Raising a lower bound one operator at a time: 7 electrons in 6 orbitals of the radical cation of sulfuric acid

H₂O₄S⁺, the radical cation of sulfuric acid (SMILES OS(=O)(=O)O, with its heavy atoms numbered from the left). Bond lengths in Å: S–O3 1.44; S–O4 1.45. We keep 7 electrons in 6 localized ROHF/6-31G* orbitals of the doublet, and freeze the other 42. Filled in the mean field: 1 = sp(O3), 2 = σ(O3–S–O4), 3 = p(O3). Half filled: 4 = p(O3) + p(O4). Empty: 5 = outer p(O3), 6 = outer σ(O3–S–O4). Outer orbitals lie beyond the valence shells.

Let a_p and b_p remove an up and a down electron from orbital p, and E_pq = a_p†a_q + b_p†b_q. Then H = Σ h_pq E_pq + ½ Σ (pq|rs) (E_pq E_rs − δ_qr E_ps) is defined by these rounded integrals, with h_pq = h_qp and (pq|rs) = (qp|rs) = (rs|pq). Any others are set to zero. That can drop small repulsion integrals, apart from their mean field, which we add to h. With that and the rounding, this H is only a model of the active space. Energies are in millihartree.
h11 = −4725, h22 = −3711, h33 = −4241, h44 = −3495, h55 = −2526, h66 = −2278, h12 = −163, h14 = −25, h15 = 27, h16 = −103, h23 = −3, h24 = −742, h26 = 340, h35 = 728, h36 = 19, h45 = −15, h46 = 500, h56 = 1
(11|11) = 877, (11|22) = 442, (11|33) = 700, (11|44) = 499, (11|55) = 586, (11|66) = 493, (22|22) = 540, (22|33) = 453, (22|44) = 501, (22|55) = 392, (22|66) = 426, (33|33) = 726, (33|44) = 478, (33|55) = 593, (33|66) = 468, (44|44) = 531, (44|55) = 413, (44|66) = 448, (55|55) = 524, (55|66) = 416, (66|66) = 430
(12|12) = 39, (13|13) = 107, (14|14) = 66, (15|15) = 34, (16|16) = 30, (23|23) = 19, (24|24) = 201, (25|25) = 7, (26|26) = 52, (34|34) = 19, (35|35) = 129, (36|36) = 11, (45|45) = 9, (46|46) = 89, (56|56) = 18
(11|12) = 19, (11|14) = −17, (11|15) = −10, (11|16) = 22, (11|24) = 215, (11|26) = −83, (11|35) = −183, (11|36) = −6, (11|45) = 4, (11|46) = −142, (22|12) = 18, (22|14) = 30, (22|16) = 13, (22|24) = −8, (22|26) = −40, (22|35) = −67, (22|46) = −12, (33|12) = 18, (33|14) = −6, (33|15) = −6, (33|16) = 24, (33|24) = 187, (33|26) = −66, (33|35) = −173, (33|36) = −6, (33|45) = 4, (33|46) = −118, (33|56) = 4, (44|12) = 7, (44|14) = 9, (44|15) = −4, (44|16) = 21, (44|24) = 10, (44|26) = −79, (44|35) = −96, (44|46) = −28, (55|12) = 11, (55|13) = 5, (55|14) = −7, (55|15) = −6, (55|16) = 17, (55|24) = 139, (55|26) = −52, (55|35) = −127, (55|36) = −4, (55|46) = −90, (66|14) = −13, (66|15) = −4, (66|16) = 25, (66|24) = 63, (66|26) = −56, (66|35) = −90, (66|46) = −51
(12|14) = 48, (12|16) = −21, (12|24) = 15, (12|26) = 4, (12|35) = −8, (12|46) = −4, (13|15) = −37, (13|23) = 12, (13|36) = 4, (13|45) = −4, (13|56) = −13, (14|16) = −29, (14|24) = −12, (14|26) = 6, (14|46) = 11, (15|35) = 5, (15|36) = −5, (16|24) = 5, (16|26) = −10, (16|35) = −15, (16|46) = −14, (23|34) = 17, (23|36) = −4, (23|45) = −5, (23|56) = 10, (24|26) = −8, (24|35) = −70, (24|46) = −105, (25|34) = −4, (25|36) = 7, (25|45) = 6, (26|35) = 48, (26|46) = 21, (34|36) = −7, (34|45) = −7, (34|56) = 14, (35|36) = 4, (35|46) = 69, (36|45) = 9, (36|56) = −4

E₀ is the lowest energy of this finite-basis H for 7 electrons with total spin 1/2. ⟨H⟩ is linear in the moments γ_pq = ⟨E_pq⟩ and Γ(pq|rs) = ⟨E_pq E_rs⟩ − δ_qr γ_ps, the spin-free one- and two-electron reduced density matrices (RDMs). As H is real, we can take the state to be real, with γ_pq = γ_qp and Γ(pq|rs) = Γ(rs|pq) = Γ(qp|sr). Minimizing ⟨H⟩ over all values of the moments that meet a chosen set of necessary conditions is a semidefinite program, and gives a lower bound (the variational 2-RDM method, or bootstrap).

Our operators are the excitations E_pq, the triplet excitations M_pq = √6 b_p†a_q, the singlet pairs S_pq = b_q a_p + b_p a_q, the triplet pairs T_pq = √6 a_q a_p, the hole pairs S† and T†, and c_p = √2 a_p and c†. The square roots only clear fractions. Averaging a state over all directions of its spin leaves γ and Γ unchanged, so we always do so, for trial states too. Then γ and Γ determine the averages of our operators' products. Normal ordering gives
⟨E_pq†E_rs⟩ = δ_pr γ_qs + Γ(qp|rs)
⟨M_pq†M_rs⟩ = 3δ_pr γ_qs − Γ(qp|rs) − 2Γ(qs|rp)
⟨S_pq†S_rs⟩ = Γ(pr|qs) + Γ(ps|qr)
⟨T_pq†T_rs⟩ = Γ(pr|qs) − Γ(ps|qr)
For holes, add 2δ_pq w_rs + 2δ_rs w_pq − δ_ps w_rq − δ_rq w_ps to each Γ(pq|rs), where w = δ − γ.

The N-representability conditions that we impose are:
- Sum rules, two for the number of electrons and one for the total spin: Σ γ_pp = 7, Σ_r Γ(pq|rr) = 6γ_pq and Σ Γ(pq|qp) = −12.
- Box bounds: 0 ≤ γ_pp ≤ 2, 0 ≤ Γ(pp|qq) ≤ 4, and any other γ is within ±1 and Γ within ±2.
- ⟨A†A⟩ ≥ 0 for each single operator A above.
- The square O†O has ⟨O†O⟩ ≥ 0 for every real combination O of the operators in a chosen basis, so that their moment matrix ⟨A†B⟩ is positive semidefinite. It has a block for each type of operator, and the constant 1 counts as type E. Complete blocks give the P (S, T), Q (S†, T†) and G (E, M) conditions.

This H is small enough to diagonalize, so we do that first. To make a trial state, we take the main kets of the exact lowest state, and optimize and round their amplitudes. This trial state, which we don't normalize, gives an upper bound. In its kets, pq creates the singlet pair a_p†b_q† + a_q†b_p†, pp creates a_p†b_p†, and a lone p creates a_p†.
ψ = 200|11 22 33 4⟩ − 9|11 22 55 4⟩ − 7|11 35 44 2⟩ − 6|11 33 46 2⟩ + 5|11 24 33 6⟩ − 4|11 22 35 6⟩ − 4|11 33 44 2⟩ − 4|11 33 66 4⟩ − 3|11 26 35 4⟩ − 2|22 33 44 6⟩ − 2|22 33 55 4⟩ − 2|22 33 66 4⟩ − |11 22 45 3⟩ − |11 24 55 6⟩ + |11 33 66 2⟩ − |12 33 66 4⟩ + |16 22 35 4⟩ + |22 33 46 1⟩
Its energy is U ≈ −18013.105, and its correlation energy, counted from its first ket, is 27. The orbitals hold 2.00, 1.99, 1.99, 1.00, 0.01 and 0.01 electrons. By the gap we mean U minus the lower bound, and by a gain or loss a rise or fall of the lower bound. We also solve with complete blocks beforehand, and use that bound and E₀ to judge our progress and decide when to stop.

We start with the operators that come nearest to annihilating ψ, those whose ⟨A†A⟩ in ψ is under 0.7 times its average over all states with this number and spin:
Block E: all but the constant, E11, E22, E33, E41, E42, E43, E51, E52, E53, E54, E61, E62, E63 and E64
Block M: all but M41, M42, M43, M44, M51, M52, M53, M54, M61, M62, M63 and M64
Block S: all but S11, S12, S13, S14, S22, S23, S24, S33 and S34
Block S†: all but S45†, S46†, S55†, S56† and S66†
Block T: all but T12, T13, T14, T23, T24 and T34
Block T†: all but T45†, T46† and T56†
Block c: c5, c6
Block c†: c1†, c2†, c3†
The bound is then −20376.

At each step we look for single operators or small groups that would rule out the current minimizer, and shortlist them, mainly by cheap estimates that use ψ. We try each candidate by solving again, and keep the one that raises the bound most per operator. Those that we show or work through are picked afterwards: the winner, and a sample that favours large gains and violations. Choices are made before rounding, and ties or very near ties are broken arbitrarily. Gains, losses and computed bounds follow from the rounded gaps, so a very small gain or loss shows as zero. Moments, matrix entries, weights and other diagnostics are each rounded from unrounded values, so they can disagree in the last digits, or show as zero when small. Numbers are computed in floating point unless they are called proved. Proved bounds are rounded outwards, and the windows between them come from the printed numbers, as do percentages. By the minimizer we mean the optimal moments, taken near their analytic centre if they aren't unique.

The dual solution is a certificate: it writes ⟨H⟩ as the bound plus nonnegative terms, such as weighted squares. A term's slack is its value in ψ, so the slacks add up to the gap and show where the bound, or ψ, falls short. In a tight certificate, an operator's square can therefore have a large weight only if the operator nearly annihilates ψ. A certificate's split into squares isn't unique, so squares that we quote in different places can come from different splits.

Step 1. The gap is 2363. We try 31 candidates, and show 12.
Slack in each block or other part of the certificate, leaving out any that rounds to zero: box bounds 2332, E 12, M 10, S 1, S† 3, T 3, T† 2.
Terms with most slack, taking at most one from each block: 210(2 − Γ(24|46)) has 403; 138(2 + Γ(35|46)) has 270.
(a) The minimizer has Γ(16|46) = 2 (0.00 in ψ; coefficient −28 in ⟨H⟩). For A = M16 and B = M64,
⟨A†A⟩ = 3γ66 − 2Γ(11|66) − Γ(16|61) = 0.00
⟨A†B⟩ = −3Γ(16|46) = −6, ⟨B†B⟩ = 3γ44 − 2Γ(44|66) − Γ(46|64) = 3.00
So O = A + 0.8B has ⟨O†O⟩ = −7.7, against 1.9 in ψ.
Adding M64 would constrain Γ(24|46), Γ(35|46), Γ(26|46), Γ(16|46) and 2 more, whose box-bound terms have slack 403 + 270 + 84 + 56 + 80 = 893. It gains 323.
(b) The minimizer has Γ(14|16) = 2 (0.01 in ψ; coefficient −58 in ⟨H⟩), Γ(16|35) = 2 (0.02 in ψ; coefficient −30 in ⟨H⟩), γ11 = 2.00, γ44 = 1.00, γ55 = 0.00, Γ(14|41) = −1.00, Γ(14|53) = 0, Γ(16|61) = 0.00 and Γ(35|53) = 0. For O = E14 + E35 − E61,
⟨O†O⟩ = [γ44 + Γ(14|41)] + [γ55 + Γ(35|53)] + [γ11 + Γ(16|61)] + 2Γ(14|53) − 2Γ(14|16) − 2Γ(16|35) = 0.00 + 0.00 + 2.00 + 0.00 − 4.00 − 4.00 = −6.00, against 1.9 in ψ.
Adding E61 would constrain Γ(14|16), Γ(16|16), Γ(16|35), Γ(16|46) and 2 more, whose box-bound terms have slack 115 + 59 + 59 + 56 + 60 = 349. It gains 345.
(c) The minimizer has Γ(15|35) = −2 (0.00 in ψ; coefficient 10 in ⟨H⟩) and Γ(16|35) = 2 (0.02 in ψ; coefficient −30 in ⟨H⟩). For A = E15, B = E16 and C = E53,
⟨A†A⟩ = γ55 + Γ(15|51) = 0.00
⟨A†B⟩ = γ56 + Γ(15|61) = 0.00, ⟨B†B⟩ = γ66 + Γ(16|61) = 0.00
⟨A†C⟩ = Γ(15|35) = −2, ⟨B†C⟩ = Γ(16|35) = 2, ⟨C†C⟩ = γ33 + Γ(35|53) = 2.00
So O = A − B + C has ⟨O†O⟩ = −6.0, against 2.0 in ψ.
Adding E53 would constrain Γ(35|46), Γ(24|35), Γ(35|35), Γ(26|35) and 3 more, whose box-bound terms have slack 270 + 270 + 246 + 186 + 95 = 1067. It gains 1044.
Gains from other candidates: E62 → 466; E64 → 826; M41 → 185; M44 → 476; M53 → 432; M62 → 329; S23 → 88; S46† → 638; S66† → 361.
We keep E53, which moves an electron from p(O3) to outer p(O3).

Step 2. The gap is 1319. We try 30 candidates, and show 9.
Terms with most slack: 210(2 − Γ(24|46)) has 403; 58(2 − Γ(14|16)) has 115; 52(2 + Γ(26|26)) has 102.
(a) The minimizer has Γ(16|46) = 2 (0.00 in ψ; coefficient −28 in ⟨H⟩), γ44 = 1.07, γ66 = 0.02, Γ(11|66) = 0.03, Γ(16|61) = −0.02, Γ(44|66) = 0.00 and Γ(46|64) = 0.00. For O = M16 + 0.8 M64,
⟨O†O⟩ = [3γ66 − 2Γ(11|66) − Γ(16|61)] + 0.64[3γ44 − 2Γ(44|66) − Γ(46|64)] − 4.8Γ(16|46) = 0.02 + 2.05 − 9.60 = −7.53, against 1.9 in ψ.
Adding M64 would constrain Γ(24|46), Γ(26|46), Γ(16|46), Γ(14|46) and Γ(36|45), whose box-bound terms have slack 403 + 84 + 56 + 44 + 36 = 623. It gains 251.
(b) The minimizer has Γ(26|26) = −2 (−0.04 in ψ; coefficient 52 in ⟨H⟩) and Γ(16|24) = −2 (0.00 in ψ; coefficient 10 in ⟨H⟩). For A = M14, B = M26 and C = M62,
⟨A†A⟩ = 3γ44 − 2Γ(11|44) − Γ(14|41) = 0.01
⟨A†B⟩ = −2Γ(12|64) − Γ(14|62) = 0.00, ⟨B†B⟩ = 3γ66 − 2Γ(22|66) − Γ(26|62) = 0.01
⟨A†C⟩ = −Γ(14|26) − 2Γ(16|24) = 6, ⟨B†C⟩ = −3Γ(26|26) = 6, ⟨C†C⟩ = 3γ22 − 2Γ(22|66) − Γ(26|62) = 5.72
So O = A + B − C has ⟨O†O⟩ = −18, against 5.7 in ψ.
Adding M62 would constrain Γ(26|26), Γ(26|46), Γ(16|26), Γ(24|26) and 3 more, whose box-bound terms have slack 102 + 84 + 40 + 32 + 72 = 330. It gains 318.
(c) The minimizer has Γ(34|36) = 2 (0.00 in ψ; coefficient −14 in ⟨H⟩) and Γ(14|26) = −2 (0.00 in ψ; coefficient 12 in ⟨H⟩). For A = S46†, B = S12† and C = S33†,
⟨A†A⟩ = 2 − γ44 − γ66 + Γ(44|66) + Γ(46|64) = 0.91
⟨A†B⟩ = Γ(14|26) + Γ(16|24) = −4, ⟨B†B⟩ = 2 − γ11 − γ22 + Γ(11|22) + Γ(12|21) = 0.00
⟨A†C⟩ = 2Γ(34|36) = 4, ⟨B†C⟩ = 2Γ(13|23) = 0.00, ⟨C†C⟩ = 4 − 4γ33 + 2Γ(33|33) = 0.00
So O = A + 0.8B − 0.8C has ⟨O†O⟩ = −12, against 1.0 in ψ.
Adding S46† would constrain Γ(24|46), Γ(14|16), Γ(14|46), Γ(24|26) and 3 more, whose box-bound terms have slack 403 + 115 + 44 + 32 + 72 = 666. It gains 623.
Gains from other candidates: E61 → 283; E64 → 566; M44 → 464; M53 → 103; M61 → 315; S11 → 234.
We keep S46†, which puts a singlet pair into p(O3) + p(O4) and outer σ(O3–S–O4).

Step 3. The gap is 696. We try 30 candidates, and show 8.
Slack by part: box bounds 601, E 59, M 5, S 2, S† 27, T 1, T† 1.
(a) The minimizer has Γ(15|36) = 2 (−0.01 in ψ; coefficient −10 in ⟨H⟩) and Γ(25|36) = −2 (0.03 in ψ; coefficient 14 in ⟨H⟩). For A = T13†, B = T23† and C = T56†,
⟨A†A⟩ = 6 − 3γ11 − 3γ33 + Γ(11|33) − Γ(13|31) = 0.00
⟨A†B⟩ = −3γ12 + Γ(12|33) − Γ(13|32) = −0.01, ⟨B†B⟩ = 6 − 3γ22 − 3γ33 + Γ(22|33) − Γ(23|32) = 0.12
⟨A†C⟩ = Γ(15|36) − Γ(16|35) = 1.97, ⟨B†C⟩ = Γ(25|36) − Γ(26|35) = −1.86, ⟨C†C⟩ = 6 − 3γ55 − 3γ66 + Γ(55|66) − Γ(56|65) = 5.82
So O = A − 0.8B − 0.5C has ⟨O†O⟩ = −1.9, against 1.6 in ψ.
Adding T56† would constrain Γ(36|45), Γ(25|36) and Γ(15|36), whose box-bound terms have slack 36 + 28 + 20 = 84. It gains 68.
(b) The minimizer has Γ(16|46) = 2 (0.00 in ψ; coefficient −28 in ⟨H⟩) and Γ(16|16) = −2 (−0.02 in ψ; coefficient 30 in ⟨H⟩). For A = S11†, B = S14† and C = S66†,
⟨A†A⟩ = 4 − 4γ11 + 2Γ(11|11) = 0.00
⟨A†B⟩ = −2γ14 + 2Γ(11|14) = 0.00, ⟨B†B⟩ = 2 − γ11 − γ44 + Γ(11|44) + Γ(14|41) = 0.00
⟨A†C⟩ = 2Γ(16|16) = −4, ⟨B†C⟩ = 2Γ(16|46) = 4, ⟨C†C⟩ = 4 − 4γ66 + 2Γ(66|66) = 3.86
So O = A − B + C has ⟨O†O⟩ = −12, against 3.9 in ψ.
Adding S66† would constrain Γ(26|26), Γ(26|46), Γ(16|16), Γ(16|46) and 2 more, whose box-bound terms have slack 102 + 84 + 59 + 56 + 62 = 363. It gains 369.
Gains from other candidates: E64 → 176; M61 → 179; M62 → 269; S11, S22 and S24 → 381; S24 → 146; S55† → 110.
We keep S66†, which puts a singlet pair into outer σ(O3–S–O4). The new certificate has S66† in the square of S44† + 0.99 S22† + 0.99 S26† + 0.27 S66† + …, with weight 48, and its cross terms with S66† supply all of the coefficient 52 of Γ(26|26) in ⟨H⟩.

Step 4. The gap is 327. We try 29 candidates, and show 10.
Slack by part: box bounds 238, E 48, M 2, S 2, S† 34, T 2, T† 1.
(a) The minimizer has Γ(25|36) = −2 (0.03 in ψ; coefficient 14 in ⟨H⟩), γ22 = 1.91, γ66 = 0.04, Γ(25|52) = −0.02 and Γ(36|63) = −0.03. For O = E36 + 0.6 E52,
⟨O†O⟩ = [γ66 + Γ(36|63)] + 0.36[γ22 + Γ(25|52)] + 1.2Γ(25|36) = 0.01 + 0.68 − 2.40 = −1.71, against 0.75 in ψ.
Adding E52 would constrain Γ(25|36), Γ(25|45), Γ(25|34) and Γ(25|25), whose box-bound terms have slack 28 + 24 + 16 + 14 = 82. It gains 86.
(b) The minimizer has Γ(25|25) = −2 (0.00 in ψ; coefficient 7 in ⟨H⟩) and Γ(15|15) = −2 (−0.02 in ψ; coefficient 34 in ⟨H⟩). For A = S11†, B = S22† and C = S55†,
⟨A†A⟩ = 4 − 4γ11 + 2Γ(11|11) = 0.00
⟨A†B⟩ = 2Γ(12|12) = 0.01, ⟨B†B⟩ = 4 − 4γ22 + 2Γ(22|22) = 0.03
⟨A†C⟩ = 2Γ(15|15) = −4, ⟨B†C⟩ = 2Γ(25|25) = −4, ⟨C†C⟩ = 4 − 4γ55 + 2Γ(55|55) = 3.91
So O = A + B + C has ⟨O†O⟩ = −12, against 3.9 in ψ.
Adding S55† would constrain Γ(15|15), Γ(25|45) and Γ(25|25), whose box-bound terms have slack 67 + 24 + 14 = 105. It gains 111.
(c) The minimizer has Γ(25|34) = 2 (−0.03 in ψ; coefficient −8 in ⟨H⟩) and Γ(25|36) = −2 (0.03 in ψ; coefficient 14 in ⟨H⟩). For A = M24, B = M26 and C = M53,
⟨A†A⟩ = 3γ44 − 2Γ(22|44) − Γ(24|42) = 0.11
⟨A†B⟩ = 3γ46 − 2Γ(22|46) − Γ(24|62) = 0.03, ⟨B†B⟩ = 3γ66 − 2Γ(22|66) − Γ(26|62) = 0.07
⟨A†C⟩ = −Γ(24|35) − 2Γ(25|34) = −4.41, ⟨B†C⟩ = −2Γ(25|36) − Γ(26|35) = 4.15, ⟨C†C⟩ = 3γ33 − 2Γ(33|55) − Γ(35|53) = 5.86
So O = A − B + 0.9C has ⟨O†O⟩ = −11, against 4.8 in ψ.
Adding M53 would constrain Γ(36|45), Γ(25|36), Γ(15|36) and Γ(25|34), whose box-bound terms have slack 36 + 28 + 20 + 16 = 100. It gains 99.
Gains from other candidates: E54 → 86; M42 → 21; M52 → 90; M54 → 78; S34 → 63; S56† → 89; T45† and T56† → 102.
We keep S55†, which puts a singlet pair into outer p(O3). To see why S33† and S55† go together, note that S33†|11 22 55 4⟩ = S55†|11 22 33 4⟩. These kets have amplitudes −9 and 200 in ψ, so they cancel in S33† + 0.045 S55†. Its square averages to 0.00010 in ψ, against 0.0082 for S33† alone. The new certificate has S55† in the square of S33† + 0.71 S11† − 0.27 S35† + 0.1 S55† + …, with weight 122, and its cross terms with S55† supply all of the coefficient 34 of Γ(15|15) in ⟨H⟩.

Step 5. The gap is 216.4. We try 26 candidates, and show 13.
Slack by part: box bounds 133, E 43, M 1, S 3, S† 34, T 1, T† 1.
(a) The minimizer has Γ(34|45) = 2 (0.00 in ψ; coefficient −14 in ⟨H⟩). For A = T34† and B = T45†,
⟨A†A⟩ = 6 − 3γ33 − 3γ44 + Γ(33|44) − Γ(34|43) = 0.05
⟨A†B⟩ = 3γ35 + Γ(34|45) − Γ(35|44) = 1.95, ⟨B†B⟩ = 6 − 3γ44 − 3γ55 + Γ(44|55) − Γ(45|54) = 2.79
So O = A − 0.5B has ⟨O†O⟩ = −1.2, against 0.74 in ψ.
Adding T45† would constrain Γ(34|45) and Γ(25|34), whose box-bound terms have slack 28 + 16 = 44. It gains 36.7.
(b) The minimizer has Γ(25|34) = 2 (−0.03 in ψ; coefficient −8 in ⟨H⟩) and Γ(25|36) = −2 (0.03 in ψ; coefficient 14 in ⟨H⟩). For A = M24, B = M26 and C = M53,
⟨A†A⟩ = 3γ44 − 2Γ(22|44) − Γ(24|42) = 0.07
⟨A†B⟩ = 3γ46 − 2Γ(22|46) − Γ(24|62) = 0.03, ⟨B†B⟩ = 3γ66 − 2Γ(22|66) − Γ(26|62) = 0.07
⟨A†C⟩ = −Γ(24|35) − 2Γ(25|34) = −4.43, ⟨B†C⟩ = −2Γ(25|36) − Γ(26|35) = 4.16, ⟨C†C⟩ = 3γ33 − 2Γ(33|55) − Γ(35|53) = 5.88
So O = A − 0.9B + 0.9C has ⟨O†O⟩ = −10, against 4.8 in ψ.
Adding M53 would constrain Γ(36|45), Γ(25|36), Γ(15|36) and Γ(25|34), whose box-bound terms have slack 36 + 28 + 20 + 16 = 100. It gains 95.9.
(c) The minimizer has Γ(36|45) = −2 (0.02 in ψ; coefficient 18 in ⟨H⟩), Γ(15|36) = 2 (−0.01 in ψ; coefficient −10 in ⟨H⟩), γ33 = 1.96, γ55 = 0.03, Γ(15|51) = −0.03, Γ(15|54) = 0.00, Γ(36|63) = −0.03 and Γ(45|54) = −0.02. For O = E15 − E45 − E63,
⟨O†O⟩ = [γ55 + Γ(15|51)] + [γ55 + Γ(45|54)] + [γ33 + Γ(36|63)] − 2Γ(15|54) − 2Γ(15|36) + 2Γ(36|45) = 0.00 + 0.01 + 1.93 + 0.00 − 4.00 − 4.00 = −6.06, against 2.0 in ψ.
Adding E63 would constrain Γ(36|45), Γ(25|36) and Γ(15|36), whose box-bound terms have slack 36 + 28 + 20 = 84. It gains 81.0.
Gains from other candidates: E51 → 20.0; M42 → 21.4; M44 → 47.7; M52 → 51.2; M63 → 81.5; M64 → 37.8; S34 → 63.2; S56† → 87.9; T23 → 35.4; T34 → 52.2.
We keep M53, which moves an electron from p(O3) to outer p(O3) and flips its spin.

Step 6. The gap is 120.5. We try 24 candidates, and show 12.
Slack by part: box bounds 32, E 41, M 6, S 4, S† 36, T 1, T† 1.
(a) The minimizer has Γ(34|45) = 2 (0.00 in ψ; coefficient −14 in ⟨H⟩), γ44 = 1.07, γ55 = 0.02, Γ(33|55) = 0.01, Γ(35|44) = 0.00, Γ(35|53) = −0.01 and Γ(44|44) = 0.15. For O = M35 + 0.7 M44,
⟨O†O⟩ = [3γ55 − 2Γ(33|55) − Γ(35|53)] + 0.49[3γ44 − 3Γ(44|44)] − 1.4[2Γ(34|45) + Γ(35|44)] = 0.05 + 1.35 − 5.60 = −4.20, against 1.5 in ψ.
Adding M44 gains 49.3.
(b) The minimizer has Γ(16|24) = 1.96 (0.00 in ψ; coefficient 10 in ⟨H⟩), γ22 = 1.91, Γ(11|44) = 2.14, Γ(14|26) = −2, Γ(14|41) = −1.07, Γ(22|66) = 0.01 and Γ(26|62) = 0.01. For O = M14 + 0.3 M62,
⟨O†O⟩ = [3γ44 − 2Γ(11|44) − Γ(14|41)] + 0.09[3γ22 − 2Γ(22|66) − Γ(26|62)] − 0.6[Γ(14|26) + 2Γ(16|24)] = 0.00 + 0.51 − 1.15 = −0.64, against 0.54 in ψ.
Adding M62 gains 13.6.
(c) The minimizer has γ66 = 0.04, Γ(16|61) = −0.04 and Γ(24|42) = −0.92. For O = E16 − 0.8 E42,
⟨O†O⟩ = [γ66 + Γ(16|61)] + 0.64[γ22 + Γ(24|42)] − 1.6Γ(16|24) = 0.00 + 0.63 − 3.14 = −2.51, against 0.64 in ψ.
Adding E42 gains 58.7.
Gains from other candidates: E54 → 29.4; E61 → 4.4; M54 → 20.2; M64 → 7.2; S24 → 30.4; S34 → 30.5; S45† → 31.3; T12 → 4.0; T46† → 30.9.
We keep E42, which moves an electron from σ(O3–S–O4) to p(O3) + p(O4). Note that E46|11 33 46 2⟩ = −2 E42|11 22 33 4⟩ and E46|11 24 33 6⟩ = E42|11 22 33 4⟩. In ψ, |11 33 46 2⟩, |11 24 33 6⟩ and |11 22 33 4⟩ have amplitudes −6, 5 and 200, so they cancel in E46 − 0.085 E42. Its square averages to 0.0018 in ψ, against 0.0091 for E46 alone. The new certificate has E42 in the square of E46 + 0.71 E35 + 0.58 E26 − 0.19 E42 + …, with weight 307, and its cross terms with E42 supply −83 of the coefficient −140 of Γ(24|35) in ⟨H⟩.

Step 7. The gap is 61.8. We try 24 candidates, and show 8.
(a) The minimizer has Γ(34|45) = 2 (0.00 in ψ; coefficient −14 in ⟨H⟩), γ44 = 1.02, γ55 = 0.01, Γ(33|55) = 0.00, Γ(35|44) = 0.01, Γ(35|53) = 0.00 and Γ(44|44) = 0.05. For O = M35 + 0.7 M44,
⟨O†O⟩ = [3γ55 − 2Γ(33|55) − Γ(35|53)] + 0.49[3γ44 − 3Γ(44|44)] − 1.4[2Γ(34|45) + Γ(35|44)] = 0.03 + 1.43 − 5.61 = −4.15, against 1.5 in ψ.
Adding M44 would constrain Γ(34|45), whose box-bound term has slack 28. It gains 28.7.
(b) The minimizer has γ33 = 1.97, γ35 = 0.02, Γ(34|43) = −1.01 and Γ(45|54) = −0.01. For O = E45 − 0.8 E43,
⟨O†O⟩ = [γ55 + Γ(45|54)] + 0.64[γ33 + Γ(34|43)] − 1.6[γ35 + Γ(34|45)] = 0.00 + 0.61 − 3.23 = −2.62, against 0.62 in ψ.
Adding E43 would constrain Γ(34|45), whose box-bound term has slack 28. It gains 27.9.
(c) For O = E34 − 0.8 E54,
⟨O†O⟩ = [γ44 + Γ(34|43)] + 0.64[γ44 + Γ(45|54)] − 1.6Γ(34|45) = 0.01 + 0.65 − 3.20 = −2.54, against 0.64 in ψ.
Adding E54 would constrain Γ(34|45), whose box-bound term has slack 28. It gains 26.8.
Gains from other candidates: M43 → 25.2; M54 → 21.7; S34 → 27.7; S45† → 28.1; T45† → 24.3.
We keep M44, which flips the spin in p(O3) + p(O4).

In tables, O combines the new operators, and perhaps some already in the basis, so that its square has a negative average at the minimizer.

Step 8. The gap is 33.1. We try 28 candidates, and show 9.
The off-diagonal moments that lower the minimizer's energy most, relative to ψ, are Γ(35|46) = −0.18 (−0.04 in ψ; coefficient 138 in ⟨H⟩), Γ(24|46) = 0.13 (0.08 in ψ; coefficient −210 in ⟨H⟩) and Γ(24|33) = 0.011 (0.039 in ψ; coefficient 374 in ⟨H⟩).
add | O | ⟨O†O⟩ | in ψ | gain
E22 | E46 + 0.35 E44 − 0.17 E22 − 0.14 E42 + 0.1 E53 | −0.0029 | 0.016 | 0.8
E62 | E26 + 0.9 E35 + 0.2 E62 + 0.1 E53 | −0.043 | 0.055 | 7.6
E64 | E35 − 0.5 E24 + 0.2 E64 | −0.036 | 0.029 | 10.8
M61, M62, M64 | M26 + 0.8 M46 − 0.1 M62 − 0.1 M64 + 0.04 M61 | −0.079 | 0.085 | 6.8
M62 | M26 + 0.9 M46 − 0.1 M62 | −0.044 | 0.051 | 3.7
S24 | S66 − 0.7 S46 + 0.2 S24 | −0.024 | 0.020 | 1.1
S33 | S55 + 0.05 S33 | −0.010 | 0.0006 | 0.3
S45† | S23† − 0.1 S45† | −0.012 | 0.0047 | 0.9
T24 | T46 + 0.3 T26 − 0.04 T24 | −0.0029 | 0.0038 | 0.5
We keep E64, which moves an electron from p(O3) + p(O4) to outer σ(O3–S–O4).

Step 9. The gap is 22.31. We try 29 candidates, and show 7.
Off the diagonal, the energy is lowered most by Γ(26|35) = −0.19 (−0.06 in ψ; coefficient 96 in ⟨H⟩), Γ(24|46) = 0.12 (0.08 in ψ; coefficient −210 in ⟨H⟩) and Γ(11|26) = 0.05 (0.01 in ψ; coefficient −166 in ⟨H⟩).
add | O | ⟨O†O⟩ | in ψ | gain
E11 | E46 + 0.6 E44 − 0.3 E11 − 0.2 E42 | −0.0094 | 0.012 | 2.32
E62 | E26 + 0.9 E35 + 0.2 E62 + 0.1 E53 | −0.044 | 0.055 | 8.57
M62 | M26 + 0.1 M44 − 0.1 M62 | −0.024 | 0.047 | 2.41
S24 | S46 + 0.3 S44 − 0.2 S24 | −0.015 | 0.011 | 2.01
S33 | S55 + 0.05 S33 | −0.0082 | 0.00059 | 0.25
S34 | S56 − 0.7 S45 + 0.2 S34 | −0.017 | 0.033 | 0.20
T46† | T24† − 0.6 T26† − 0.1 T46† | −0.010 | 0.014 | 0.54
We keep E62, which moves an electron from σ(O3–S–O4) to outer σ(O3–S–O4).

Step 10. The gap is 13.74. We try 30 candidates, and show 10.
Slack by part: E 5.7, M 2.8, S 0.5, S† 3.3, T 1.0, T† 0.4.
(a) The minimizer has Γ(44|46) = −0.014 (0.001 in ψ; coefficient −56 in ⟨H⟩). For A = S46, B = S44 and C = S24,
⟨A†A⟩ = Γ(44|66) + Γ(46|64) = 0.013
⟨A†B⟩ = 2Γ(44|46) = −0.028, ⟨B†B⟩ = 2Γ(44|44) = 0.09
⟨A†C⟩ = Γ(24|46) + Γ(26|44) = 0.119, ⟨B†C⟩ = 2Γ(24|44) = 0.06, ⟨C†C⟩ = Γ(22|44) + Γ(24|42) = 1.02
So O = A + 0.3B − 0.1C has ⟨O†O⟩ = −0.013, against 0.0006 in ψ.
Adding S24 gains 1.31.
(b) The minimizer has Γ(44|46) = −0.014 (0.001 in ψ; coefficient −56 in ⟨H⟩) and Γ(24|46) = 0.103 (0.081 in ψ; coefficient −210 in ⟨H⟩). For A = E46, B = E44, C = E33 and D = E42,
⟨A†A⟩ = γ66 + Γ(46|64) = 0.0188
⟨A†B⟩ = γ46 + Γ(44|46) = −0.0151, ⟨B†B⟩ = γ44 + Γ(44|44) = 1.068
⟨A†C⟩ = Γ(33|46) = 0.005, ⟨B†C⟩ = Γ(33|44) = 2.007, ⟨C†C⟩ = γ33 + Γ(33|33) = 3.93
⟨A†D⟩ = γ26 + Γ(24|46) = 0.120, ⟨B†D⟩ = γ24 + Γ(24|44) = 0.059, ⟨C†D⟩ = Γ(24|33) = 0.054, ⟨D†D⟩ = γ22 + Γ(24|42) = 0.98
So O = A + 0.44B − 0.22C − 0.14D has ⟨O†O⟩ = −0.0066, against 0.0039 in ψ.
Adding E33 gains 1.99.
Gains from other candidates: the constant → 1.73; E11 → 1.66; E51 → 0.31; M42 → 0.38; M61 and M64 → 1.40; M64 → 0.84; S56† → 1.42; T24 → 0.26.
We keep E33, which counts the electrons in p(O3). The sum E33 + E55 counts the electrons in p(O3) and outer p(O3) together, and that number fluctuates much less than its parts: its variance is 0.00040 in ψ, against 0.012 for E33 alone.

Step 11. The gap is 11.75. We try 29 candidates.
Terms with most slack: the square of E35 + 0.89 E46 + 0.73 E26 − 0.66 E24 + … with weight 210 has 1.7; the square of S11† + 0.41 S22† + 0.34 S33† − 0.23 S14† + … with weight 146 has 1.7.
As a check, we then solve for each operator not yet in block E, with these gains: the constant → 0.42; E11 → 0.15; E22 → 0.54; E41 → 0.74; E43 → 0.19; E51 → 0.34; E52 → 0.10; E54 → 0.19; E61 → 0.76; E63 → 0.23.
And for each not yet in block M: M41 → 0.07; M42 → 0.25; M43 → 0.10; M51 → 0.08; M52 → 0.13; M54 → 0.14; M61 → 0.57; M62 → 0.51; M63 → 0.19; M64 → 0.58.
And for each not yet in block S: S11 → 0.07; S12 → 0.01; S13 → 0.02; S14 → 0.01; S22 → 0.13; S23 → 0.03; S24 → 0.37; S33 → 0.15; S34 → 0.02.
And for each not yet in block S†: S45† → 0.24; S56† → 1.10.
And for each not yet in block T: T12 → 0.02; T13 → 0.00; T14 → 0.00; T23 → 0.01; T24 → 0.21; T34 → 0.00.
And for each not yet in block T†: T45† → 0.02; T46† → 0.11; T56† → 0.01.
The best of these is also the best of our candidates. We keep S56†, which puts a singlet pair into outer p(O3) and outer σ(O3–S–O4). The new certificate has S56† in the square of S13† − 0.75 S34† − 0.52 S23† − 0.05 S56† + …, with weight 97, and its cross terms with S56† supply all of the coefficient −10 of Γ(15|36) in ⟨H⟩.

Step 12. The gap is 10.65. We try 29 candidates, and show 10.
add | O | ⟨O†O⟩ | in ψ | gain
E11 | E55 − 0.8 E66 − 0.4 E11 + 0.4 E33 | −0.0025 | 0.0087 | 0.18
E41 | E26 + 0.8 E46 − 0.1 E42 + 0.07 E41 + 0.06 E53 + 0.05 E62 | −0.0030 | 0.0075 | 0.76
M42 | M35 + 0.06 M42 − 0.05 M53 + 0.03 M44 | −0.0088 | 0.013 | 0.43
M62 | M26 + 0.4 M46 + 0.07 M44 − 0.05 M62 | −0.0081 | 0.0078 | 0.55
S11 | S66 + 0.7 S55 + 0.4 S44 + 0.04 S11 | −0.0063 | 0.010 | 0.06
S22 | S66 + 0.4 S44 + 0.05 S22 | −0.0088 | 0.0058 | 0.17
S23 | S45 − 0.06 S23 | −0.0043 | 0.0081 | 0.26
S45† | S23† − 0.1 S45† | −0.013 | 0.0047 | 0.61
T24 | T46 − 0.03 T24 | −0.0031 | 0.0034 | 0.22
T45† | T23† − 0.9 T34† + 0.5 T25† + 0.04 T45† | −0.0031 | 0.019 | 0.09
We keep E41, which moves an electron from sp(O3) to p(O3) + p(O4).

Step 13. The gap is 9.89. We try 29 candidates, and show 7.
Slack by part: E 4.3, M 1.5, S 0.4, S† 2.8, T 0.7, T† 0.2.
add | O | ⟨O†O⟩ | in ψ | gain
E22 | E55 − 0.9 E66 − 0.6 E22 + 0.6 E33 | −0.014 | 0.0056 | 0.74
E43 | E25 + 0.8 E45 − 0.1 E43 | −0.0088 | 0.019 | 0.39
M42 | M35 + 0.06 M42 − 0.05 M53 + 0.04 M44 | −0.0083 | 0.015 | 0.35
M62 | M26 + 0.4 M46 + 0.07 M44 − 0.05 M62 | −0.0090 | 0.0078 | 0.51
M64 | M35 − 0.7 M24 − 0.4 M66 − 0.07 M53 − 0.05 M64 | −0.0038 | 0.014 | 0.30
S22 | S66 + 0.4 S44 + 0.05 S22 | −0.0086 | 0.0058 | 0.15
S45† | S23† − 0.1 S45† | −0.012 | 0.0047 | 0.52
We keep E22, which counts the electrons in σ(O3–S–O4). Note that E22|11 22 33 4⟩ = E33|11 22 33 4⟩. So this ket of ψ is annihilated by E22 − E33. Its square averages to 0.016 in ψ, against 4.0 for E22 alone. The new certificate has E22 in the square of E55 − 0.88 E66 − 0.62 E35 + 0.52 E33 − 0.45 E22 + …, with weight 74.

Steps 14 to 23, showing only what we keep:
step | gap | add | O | ⟨O†O⟩ | in ψ | gain
14 | 9.15 | E61 | E16 − 0.7 E26 − 0.05 E53 − 0.04 E62 + 0.03 E61 − 0.02 E41 | −0.0014 | 0.0024 | 0.51
15 | 8.64 | M62 | M26 + 0.07 M44 − 0.05 M62 | −0.0076 | 0.0071 | 0.52
16 | 8.12 | M64 | M35 − 0.4 M24 − 0.06 M53 − 0.05 M64 | −0.0046 | 0.0074 | 0.39
17 | 7.73 | T24 | T46 − 0.04 T24 | −0.0034 | 0.0040 | 0.37
18 | 7.36 | S45† | S23† − 0.1 S45† | −0.010 | 0.0047 | 0.32
19 | 7.04 | E52 | E25 − 0.7 E36 + 0.04 E52 | −0.0035 | 0.0037 | 0.22
20 | 6.82 | M61 | M26 + 0.3 M46 + 0.07 M44 − 0.035 M62 + 0.014 M61 | −0.00054 | 0.0035 | 0.18
21 | 6.64 | E63 | E36 + 0.03 E63 − 0.02 E52 | −0.0011 | 0.0023 | 0.15
22 | 6.49 | E43 | E45 − 0.6 E23 − 0.6 E25 − 0.05 E43 | −0.0025 | 0.0020 | 0.13
23 | 6.36 | S24 | S46 − 0.7 S26 − 0.4 S55 − 0.12 S24 | −0.0024 | 0.0042 | 0.15

With 23 operators added, the bound is −18019.32 and the gap is 6.21. We stop here, because little is left to gain in this way.

Gains from completing one block: E → 0.18; M → 0.18; S → 0.61; T → 0.02; T† → 0.08.
Completing every block, which gives all of P, Q and G, would leave a gap of 5.35. Adding the T1 and T2 conditions as well, ⟨O†O + OO†⟩ ≥ 0 for every cubic O, would leave 1.319.

To see which of the first 18 choices still matter, we take each out of the final basis in turn:
operators | gain when added | loss if removed now
E53 | 1044 | 13.23
S46† | 623 | 5.35
S66† | 369 | 1.87
S55† | 111 | 68.2
M53 | 95.9 | 1.32
E42 | 58.7 | 13.46
M44 | 28.7 | 0.74
E64 | 10.8 | 9.06
E62 | 8.57 | 4.64
E33 | 1.99 | 1.04
S56† | 1.10 | 0.33
E41 | 0.76 | 0.64
E22 | 0.74 | 0.86
E61 | 0.51 | 0.56
M62 | 0.52 | 0.77
M64 | 0.39 | 0.27
T24 | 0.37 | 0.17
S45† | 0.32 | 0.24

A cheaper search takes the candidate with the highest score per operator at each step, without trying the others. Let −v be the lowest eigenvalue that the candidate's block would have at the minimizer, and s the average in ψ of that eigenvector's square. To offset the factors √6, we divide the violations in blocks M, T and T† by 3 before comparing them. From the same start, each score picks up to 13 operators, and stops sooner if it finds no candidate that fits. These are its picks, and the gap after each:
By the violation v: S66† → 2002; S46† → 1349; S55† → 990; S56† → 808; S45† → 749; E53 → 81.4; E42 → 29.01; E64 → 19.42; E62 → 12.16; S33 → 11.55; S24 → 10.67; E43 → 9.95; S22 → 9.58.
By the relative violation v/(v + s): S46† → 1725; S24 → 1585; S45† → 1525; S34 → 1454; S14 → 1398; S56† → 1286; E42 → 1025; E53 → 331; S66† → 111.4; S33 → 109.1; S55† → 26.39; E64 → 16.74; T46† → 16.11.
By their product v²/(v + s): S46† → 1725; S66† → 1349; S56† → 1167; S55† → 808; S45† → 749; E53 → 81.4; E42 → 29.01; E64 → 19.42; E62 → 12.16; S33 → 11.55; S24 → 10.67; E33 → 9.87; S22 → 9.63.
The search above left 9.15 after 13 operators.

The sum-of-squares certificate for the conditions that we chose, rounded to rational numbers and verified in exact arithmetic, proves E₀ ≥ −18019.32. These are some of its main squares:
weight | operator | slack
577 | E35 − 0.24 E24 + 0.2 E46 + 0.11 E26 + … | 0.4
286 | S11† + 0.1 S24† + 0.09 S33† − 0.06 S35† + … | 0.5
248 | S24† − 0.43 S22† − 0.32 S44† + 0.19 S26† + … | 0.3
247 | E46 + 0.62 E26 − 0.51 E24 + 0.12 E44 + … | 0.4
108 | M35 + 0.31 M26 − 0.23 M11 − 0.17 M66 + … | 0.3
76 | M26 + 0.54 M46 + 0.25 M11 − 0.21 M55 + … | 0.3
Since E35 puts an electron into the nearly full p(O3), it nearly annihilates ψ, and its square averages to only 0.013 there.

With the trial state, we have proved −18019.32 ≤ E₀ ≤ −18013.10, a window of 6.22, or 23% of ψ's correlation energy. Our earlier diagonalization gave E₀ ≈ −18013.91, so the lower bound is off by 5.41 and the upper by 0.81.